The dipole moment μ_z of ketene from energy bounds alone

Ketene, H₂CCO, is planar (yz), with C–C′–O in that order along the twofold axis z. It has C–H = 1.09 Å, C–C′ = 1.32 Å, C′–O = 1.16 Å and ∠HCC′ = 120°. Ĥ is the Coulomb Hamiltonian of 8 electrons (14 more are frozen) in 9 orbitals: 1b₂² 1b₁² 2b₂² 2b₁² of Hartree–Fock (RHF) in cc-pVDZ, and the lowest 5 of the 6 virtual combinations closest to the STO-3G space. Its rounded integrals define a finite-basis problem, not the continuum one. Energies are in mEh, with totals counted from E(RHF) = −151.740 Eh. The Fock levels are 1b₂ −649 (29% on C), 1b₁ −641 (64% on O), 2b₂ −556 (43% on O), 2b₁ −360 (64% on C), 3b₂ 207 (61% on C′), 3b₁ 313 (54% on C′), 8a₁ 547, 9a₁ 635 (42% on C) and 4b₂ 730 (47% on C). Percentages are uncertified weights of orbitals on sets of like atoms and, below, of vectors in excitations i → a of the RHF determinant (only the largest are listed).

ψ is the lowest of 1408 ¹A₁ states (in C₂v), and A is the dipole moment μ_z, Σqz over all charges q, about the centre of nuclear charge (in D). Operators are projected on these states. Enclose ⟨A⟩ in ψ from the concavity of the lowest energy of Ĥ + λA, using a sharp floor under the second level and these trial states, found anew at each λ in fixed orbitals: configuration interaction truncated by excitation rank. Bounds are rounded outwards. Widths are taken from the printed bounds; other table entries, intermediate steps and diagnostics use unrounded values.

As exceptions, the worked example's bounds on ⟨A⟩, its δ, each λ* and ratios quoted in the text come from the printed numbers. The Ritz bound U is rounded up, and Temple's L down.

Shell by shell, RHF gives −3.114 (frozen electrons) + 2×1.496 (1b₂) − 2×3.971 (1b₁) + 2×0.734 (2b₂) + 2×2.499 (2b₁) ≈ −1.60. A's spectrum lies between A₋ = −29.3 and A₊ = 53.5. With ψ as a trial state, the lowest ¹A₁ level of Ĥ + λ(A + 1.6) obeys E₀(λ) ≤ E₀(0) + λ(⟨A⟩ + 1.6). So ⟨A⟩ is enclosed by a Ritz bound U ≥ E₀(0) and Temple's L = E − σ²/(β − E) ≤ E₀(±λ), where E and σ are a trial state's mean energy and spread. β is the second level (at λ = 0, 44% 2b₁ → 3b₁) rounded down, and is proved by an untimed Cholesky factorization after lifting the lowest state. λ is in mEh per D.

CISDT (277 functions) has U = −74.6. At λ = 10, L = −78.25 − 64.134²/(300 + 78.25) ≈ −89.2, so ⟨A⟩ ≥ −1.6 + (−89.2 + 74.6)/10 ≈ −3.1. At λ = −10, L = −84.74 − 68.257²/(290 + 84.74) ≈ −97.2, so ⟨A⟩ ≤ −1.6 + (−74.6 + 97.2)/10 ≈ 0.7.
λ | E | σ | β | L | ⟨A⟩
−50 | −253.5 | 85.0 | 94 | −274.4 | ≤ 2.4
−20 | −108.3 | 70.3 | 259 | −121.8 | ≤ 0.8
−10 | −84.7 | 68.3 | 290 | −97.2 | ≤ 0.7
−5 | −78.0 | 67.4 | 300 | −90.0 | ≤ 1.5
−2 | −75.6 | 66.8 | 304 | −87.4 | ≤ 4.8
0 | −74.7 | 66.4 | 306 | −86.3 | –
2 | −74.3 | 66.0 | 306 | −85.8 | ≥ −7.2
5 | −74.7 | 65.4 | 306 | −86.0 | ≥ −3.9
10 | −78.2 | 64.1 | 300 | −89.2 | ≥ −3.1
20 | −95.5 | 61.3 | 271 | −105.8 | ≥ −3.2
50 | −228.3 | 53.8 | 81 | −237.7 | ≥ −4.9

Summed over excited states, the uncertified curvature −E₀″(0) is χ = 2×0.989²/382 (44% 2b₁ → 3b₁) + 2×2.99²/483 (27% 1b₂ → 3b₂) + 2×4.39²/523 (34% 2b₂ → 3b₂) + 2×2.43²/699 (37% 1b₁ → 3b₁) + … ≈ 0.137. If the uncertainty δ = U − L(0) = 11.7 and χ stayed constant, ±λ would give a width of 2δ/λ + χλ, which is least, 3.6, at λ* = √(23.4/0.137) ≈ 13. Of the actual 3.8, rounding aside, about 54% comes from the errors of L, 37% from curvature and the rest from the error of U. Upper bounds E cannot replace L: doing so at λ = ±0.05 would claim [−1.2780, −1.2711], and miss the true −1.2694.

For each trial space, trying round λ in a range set by λ*, the excitation gap and A's spread, and with the width in units of 0.330, the distance from RHF's −1.599 to the uncertified true −1.269:
trial | dimension | ms each | δ | λ* | best λ tried | lower | upper | width
RHF | 1 | <0.1 | 340 | 70 | ±20 | −25 | 23 | 150
CISD | 69 | 0.4 | 32 | 22 | ±20 | −4.8 | 1.8 | 20
CISDT | 277 | 3 | 12 | 13 | ±10 | −3.1 | 0.7 | 12
CISDTQ | 733 | 34 | 0.55 | 2.8 | ±2 | −1.70 | −0.86 | 2.5
CISDTQ5 | 1147 | 130 | 0.10 | 1.2 | ±1 | −1.44 | −1.10 | 1.0
CISDTQ56 | 1361 | 180 | 0.00041 | 0.077 | ±0.1 | −1.281 | −1.258 | 0.070

From CISDT to CISDTQ56, δ shrinks 29000-fold and the width 170-fold. The RHF value, −1.59901, is first excluded by CISDTQ5, and CISDTQ56 proves that correlation in this space raises ⟨A⟩ by 0.318 to 0.342 D. ⟨A⟩ is negative, as CISDTQ is the first to prove. Of the uncertified shift, 0.330, changes of occupation (chiefly 1b₂ −0.030, 2b₂ −0.036, 2b₁ −0.040, 3b₂ +0.053 and 3b₁ +0.058) supply −0.004. The other 0.334 is off-diagonal, A_pq times the density matrix, with its largest terms from 1b₂–2b₂ (2×5.67×0.0180 ≈ 0.20), 2b₂–3b₂ (2×3.15×0.0260 ≈ 0.16) and 2b₁–3b₁ (2×3.58×(−0.0100) ≈ −0.072).